Temple and Schur bounds for Cu₃Ni₂ as a 5-site fragment of the triangular lattice

Sites 1, 3, 4 are Cu²⁺ (s = 1/2); sites 2, 5 are Ni²⁺ (s = 1). H = Σ J Sᵢ·Sⱼ over 5 bonds (model values, cm⁻¹):
J = 70 on 4–5
J = 60 on 2–3
J = 10 on 3–4
J = 9 on 1–3
J = 8 on 1–4
Bound E(S), the lowest energy of total spin S, and find the ground state's spin.

Bounds are rounded outwards (lower ones down, upper ones up), and the squared elements w and the terms of Schur's sum are rounded up. Errors and differences come from the printed numbers.

With S(…) summing spins, H is H₀ = 70 S₄·S₅ + 60 S₂·S₃ plus V = 9 S₁·S₃ + 8 S₁·S₄ + 10 S₃·S₄. If S(4,5), S(1,4,5) and S(2,3) have spins a, b and c, H₀ has Kambe's levels ε = 35 a(a+1) + 30 c(c+1) − 178.75. Piece by piece,
  4 S(1,3,4)² ≥ 4×(1/2)×(3/2) = 3
  S₃·S(1,4) ≥ −(1/2)×(1 + 1) = −1
  S₃·S₄ ≥ −(1/2)×(1/2 + 1) = −0.75
Pairs in several pieces get their full J: 8 + 1 = 9 on 1–3; 8 + 2×1 = 10 on 3–4. Subtract the squares' s(s+1) terms, 12×0.75 = 9. So V ≥ 3 − 1 − 0.75 − 9 = −7.75.

By Weyl, a sector's nth level is at least its nth ε − 7.75; ρ is this bound for n = 2. Its first Kambe state has ⟨H⟩ = η ≥ E, where each bond of V adds J × projection factors × the dot product of the groups it joins. V's squared elements w to other states follow from 6j symbols, and only nonzero ones are listed. Temple gives E ≥ η − Σw/(ρ − η) if η < ρ. The Schur complement gives E ≥ L if L < ρ and Σ w/(ε − 7.75 − L) ≤ η − L.

S = 3/2, 7 multiplets: (a, b, c) = (1/2, 1, 1/2) at ε = −130, (1/2, 0, 3/2) at −40, (1/2, 1, 3/2) at −40, (3/2, 1, 1/2) at −25, …
  η = −130 + 9×(1/2)×(−1/3)×(1/2) + 8×(−1/3)×(1/4) + 10×(−1/3)×(−1/6)×(1/2) = −4721/36, between −131.13889 and −131.13888, and ρ = −47.75.
  To (1/2, 0, 3/2) at −40: w = (3×9 + 10)²×1/108 < 12.676
  To (1/2, 1, 3/2) at −40: w = (3×9 − 10)²×5/324 < 4.4599
  To (3/2, 1, 1/2) at −25: w = (12×8 − 10)²×1/648 < 11.414
  To (3/2, 2, 1/2) at −25: w = 10²×5/216 < 2.3149
  To (3/2, 1, 3/2) at 65: w = 10²×5/162 < 3.0865
  To (3/2, 2, 3/2) at 65: w = 10²×5/54 < 9.2593
  Temple: E ≥ −131.13889 − 43.2106/83.38888 ≥ −131.658.
  Schur: L = −131.548 works, as 12.676/83.798 + 4.4599/83.798 + 11.414/98.798 + 2.3149/98.798 + 3.0865/188.798 + 9.2593/188.798 ≤ 0.15127 + 0.05323 + 0.11553 + 0.02344 + 0.01635 + 0.04905 = 0.40887 ≤ 0.40911.

S = 1/2, 6 multiplets: (a, b, c) = (1/2, 0, 1/2) at ε = −130, (1/2, 1, 1/2) at −130, (1/2, 1, 3/2) at −40, (3/2, 1, 1/2) at −25, …
  η = −130 + 0 + 8×(−1/3)×(−3/4) + 0 = −128. The lowest ε is degenerate, so Weyl's E ≥ −137.75 stands.

Diagonalization certifies −131.5135 ≤ E(3/2) ≤ −131.5134. Errors from that upper end, relative to η − E ≈ −131.13888 + 131.5134 = 0.37452, with Schur and Ritz keeping the lowest Kambe states exactly:
  Weyl: ≥ −137.75 (1665%)
  Temple: ≥ −131.658 (39%)
  1 state: ≥ −131.548 (9.2%), ≤ −131.13888 (100%)
  3 states: ≥ −131.524 (2.8%), ≤ −131.331 (49%)
  5 states: ≥ −131.5155 (0.56%), ≤ −131.452 (16%)

For other spins Weyl gives E(5/2) ≥ −47.75 from (1/2, 1, 3/2), E(7/2) ≥ 57.25 from (3/2, 2, 3/2). That leaves S = 1/2 and 3/2 open. With every sector diagonalized, E(3/2) ≤ −131.5134 and any other spin has E ≥ −131.2029, so 3/2 is lowest, by at least 0.3105 cm⁻¹.